Pairing of 43 active electrons in levels of a periodic 3×3×3 tight-binding lattice: quasi-spin bounds

The model keeps four levels at ε = 0, 3, 6, 9 (in model units), with room for 1, 6, 12, 8 time-reversed pairs. Of the 43 electrons, one in level 3 stays unpaired (seniority 1), and its fixed energy 6 is left out. With p_j pairs in level j, and S₊ = Σ S_j₊ creating a pair in any state,
H = 6 p₂ + 12 p₃ + 18 p₄ − G S₊S₋, G = 1.
Bound the lowest energy E in this sector.

Bounds are rounded outwards (lower ones down, upper ones up), and the terms that go into them to the safe side. Gaps come from the printed numbers, unless stated otherwise.

Blocking leaves Ω = 1, 6, 11, 8 places for 21 pairs. The levels are quasi-spins 1/2, 3, 11/2, 4, with S_j₊S_j₋ = p_j(Ω_j − p_j + 1). The Fermi sea p = (1, 6, 11, 3) gives E ≤ 222 − 1·(1·1 + 6·1 + 11·1 + 3·6) = 186. The total quasi-spin is ≤ 13, so its Casimir gives S₊S₋ ≤ 21·6 = 126 and E ≥ 222 − 1·126 = 96. The state φ that attains 126 fills each level to 21/26, and has energy (21/26)·312 − 126 ≤ 126.0.

Pair vibrations (RPA). Close the lowest three levels, with 18 pairs and energy 168. Let b = S_j₋/√Ω_j above and S_j₊/√Ω_j below. Then b†b is at most the number of excitations and [b, b†] ≤ 1, so Bogoliubov's sum of squares for true bosons, if stable, still bounds H from below. Give the bosons the coupling 0.13, and bound the other 0.87 of G by the Casimir. The modes solve
1/z + 6/(z − 6) + 11/(z − 12) + 8/(18 − z) = 1/0.13.
At z = 16.18 the left side is at most 0.062 + 0.590 + 2.632 + 4.396 < 1/0.13, so this chemical potential is stable, and the roots below that are ≤ 0.11, 6.68 and 14.33. Their shifts from the closed levels give the zero-point energy, and the three extra pairs count at the chemical potential, so E ≥ 168 + 3·16.18 − (0.11 − 0) − (6.68 − 6) − (14.33 − 12) − 0.87·126 ≥ 103.8.

Cauchy–Schwarz. Here the hole ordering S₊S₋ = S₋S₊ + 16 does better. With weights w = 0.03, 0.22, 0.41, 0.34 of sum 1, S₋S₊ ≤ Σ S_j₋S_j₊/w_j, so H ≥ Σ f_j(p_j) − 16 with convex f_j:
f₁ = −(1/0.03)(p + 1)(1 − p), increments 33.3
f₂ = 6 p − (1/0.22)(p + 1)(6 − p), increments −12.2, −3.1, 6.0, 15.1, 24.2, 33.3
f₃ = 12 p − (1/0.41)(p + 1)(11 − p), increments −10.0, −5.1, −0.2, 4.7, …, 38.8
f₄ = 18 p − (1/0.34)(p + 1)(8 − p), increments 0.4, 6.2, 12.1, 18.0, 23.9, 29.8, 35.6, 41.5
The 21 smallest increments end at 33.3 (next: 33.3) and give p = (0, 6, 9, 6), so E ≥ −33.34 + 36 + 59.21 + 66.82 − 16 ≥ 112.6.

Two-level pieces. Write H as a sum of three pieces, each with one step of the spectrum and a share of G, so that E is at least the sum of their minima. With q pairs above level k, a piece is tridiagonal in q, for two quasi-spins that Perron–Frobenius makes maximal.
k | piece | quasi-spins | q | lowest ≥
1 | 6 q − 0.02 S₊S₋ | 1/2, 25/2 | 20 to 21 | 117.57
2 | 6 q − 0.41 S₊S₋ | 7/2, 19/2 | 14 to 19 | 38.11
3 | 6 q − 0.57 S₊S₋ | 9, 4 | 3 to 8 | −35.43
Piece 1 has diagonal (117.58, 123.9) and off-diagonal −0.02·(√105). Shifted by −117.57, its pivots are 0.0100, 2.1 > 0.
Piece 2 has diagonal (46.69, 54.33, 63.61, 74.53, 87.09, 101.29) and off-diagonal −0.41·(√525, √768, √765, 24, √285). Shifted by −38.11, its pivots are 8.58, 5.93, 3.74, 2.08, 2.36, 43 > 0.
Piece 3 has diagonal (−2.52, −6.78, −8.76, −8.46, −5.88, −1.02) and off-diagonal −0.57·(√360, √680, √864, √840, √560). Shifted by 35.43, its pivots are 32.9, 25.1, 17.9, 11.3, 5.31, 0.14 > 0.
Summing all three, E ≥ 120.25.

Barta. No off-diagonal element of H is positive, so E is at least the least local energy Hψ/ψ of any ψ > 0. With the amplitude Π x_j^p_j on each placement of the 21 pairs, Hψ/ψ = Σ 2ε_j p_j − G[21 + (Σ p_j/x_j)(Σ (Ω_j − p_j) x_j)]. For x = 1, 0.8432, 0.6894, 0.5356, the five lowest of the 36 fillings p and the highest are
(1, 6, 11, 3): 222 − 1·(21 + 29.673·2.678) ≥ 121.53
(1, 6, 6, 8): 252 − 1·(21 + 31.756·3.447) ≥ 121.53
(1, 1, 11, 8): 282 − 1·(21 + 33.0784·4.216) ≥ 121.54
(0, 2, 11, 8): 288 − 1·(21 + 33.2644·4.3728) ≥ 121.54
(1, 5, 7, 8): 258 − 1·(21 + 32.0201·3.6008) ≥ 121.70
(0, 5, 11, 5): 252 − 1·(21 + 31.222·3.45) ≥ 123.28
So E ≥ 121.53.

The projected BCS state (S₁₊ + 0.83 S₂₊ + 0.67 S₃₊ + 0.53 S₄₊)²¹|blocked⟩/21! has a squared norm of about 0.00315, the t²¹ coefficient of (1 + t) (1 + 0.6889 t)⁶ (1 + 0.4489 t)¹¹ (1 + 0.2809 t)⁸. It has ⟨p⟩ ≈ 0.911, 5.25, 8.99, 5.86 and, from unrounded values, Σ 2ε_j⟨p_j⟩ ≤ 244.7468 and ⟨S₊S₋⟩ ≥ 122.5607, so E ≤ 244.7468 − 1·122.5607 ≤ 122.187. Barta's least and greatest local energies Hψ/ψ for a converged ψ > 0 (36 components, 10 ms) give 122.181 ≤ E ≤ 122.182, with ⟨p⟩ ≈ 0.910, 5.25, 9.01, 5.83. That upper bound is a gain of 63.818 on the sea, of which this projected state misses 0.0078%.

The column G = 1 gives the gap from each lower bound above to 122.182, as a share of that gain. The other two use their own gains, and retuned, unrounded bounds.
method | G = 0.25 | G = 1 | G = 4 | time
Casimir | 314% | 41% | 8.8% | <1 ms
bosons | 116% | 29% | 6.4% | 80 ms
Cauchy–Schwarz | 18% | 15% | 12% | 80 ms
two-level pieces | 35% | 3.0% | 0.21% | 40 ms
Barta | 24% | 1.0% | 0.053% | 30 ms